Frustrating spins 1 on a three-bladed propeller of triangles

All 7 sites have spin s = 1. H = Σ J Sᵢ·Sⱼ over 9 bonds:
J = 2 on 4–5
J = 1 on 1–2, 1–3, 1–5, 1–6, 1–7
J = x on 1–4, 2–3, 6–7
As x rises from 0, bound the first point x* at which the ground state's total spin changes.

Bounds are rounded outwards (lower ones down, upper ones up), and the intercepts and slopes of the states' lines are rounded up. Percentages come from the printed bounds.

Write H = A + xB. For x ≤ 0, Lieb–Mattis applies to the sublattices {1,4} and {2,3,5,6,7}, of spins 2×1 = 2 and 5×1 = 5, so S = 3. Let E be the lowest energy with S = 3, and F that of the other 7 sectors. Certified diagonalization (<0.1 s) gives, at x = 0:
S | multiplets | energy ≥ | slope ⟨B⟩ ≤
0 | 36 | −6.459 | −2.263
1 | 91 | −7.424 | −1.302
2 | 105 | −8.401 | 0.671
3 | 84 | −9.385 | 2.652
4 | 49 | −7.760 | 2.125
5 | 21 | −4.317 | 1.943
6 | 6 | 0.789 | 2.551
The one sector left out has energy ≥ 6.999.

Split B into solvable pieces:
  S₁·S₄ ≥ −1×(1 + 1) = −2
  S₂·S₃ ≥ −1×(1 + 1) = −2; likewise S₆·S₇
So B ≥ −2 − 2×2 = −6. By Weyl, F ≥ −8.401 − 6x while E's state at x = 0 gives E ≤ −9.384 + 2.652x, so x* ≥ 0.983/8.652 ≥ 0.113.

E and F are concave, so they lie above their chords and below their states' lines ⟨A⟩ + x⟨B⟩. The spin holds while one of E's lines is under F's chords, and has changed once one of F's lines is under E's chords. A coarse scan first finds the spin changed at x = 0.5, so start there.
x = 0.5: E ≥ −8.112 with line −9.319 + 2.416x, and F ≥ −8.127 (S = 1) with line −7.357 − 1.537x.
  −9.319 + 2.416x minus F's chord is −0.918 at 0 and 0.016 at 0.5, so x* ≥ 0.5×0.918/0.934 ≥ 0.4914.
  −7.357 − 1.537x minus E's chord is 2.028 at 0 and −0.0135 at 0.5, so x* ≤ 0.5×2.028/2.0415 ≤ 0.4967.
x = 0.495: E ≥ −8.1238 with line −9.3211 + 2.419x, and F ≥ −8.1199 (S = 2) with line −8.3366 + 0.4381x.
  [0, 0.495] is safe: at worst, at 0.495, −8.123 < −8.120.
  −9.3211 + 2.419x minus F's chord is −0.003795 at 0.495 and 0.0154 at 0.5, so x* ≥ 0.495 + 0.005×0.003795/0.019195 ≥ 0.4959.
  −7.357 − 1.537x minus E's chord is 0.005985 at 0.495 and −0.0135 at 0.5, so x* ≤ 0.495 + 0.005×0.005985/0.019485 ≤ 0.4966.

So 0.4959 ≤ x* ≤ 0.4966. The width is 0.14% of the lower end, and Weyl's bound reached 23% of that end. To first order in x, S = 1 would cross at (−7.424 + 9.385)/(2.652 + 1.302) ≈ 0.496. Classical spins start to cant near 0.500. Further diagonalization finds a ground state with S = 1 at x = 0.498 and 0.5; S = 0 or 1 (tied to rounding) at x = 1; S = 0 at x = 1.5; S = 0 or 1 (tied to rounding) at x = 2; S = 1 at x = 3, 5 and 10.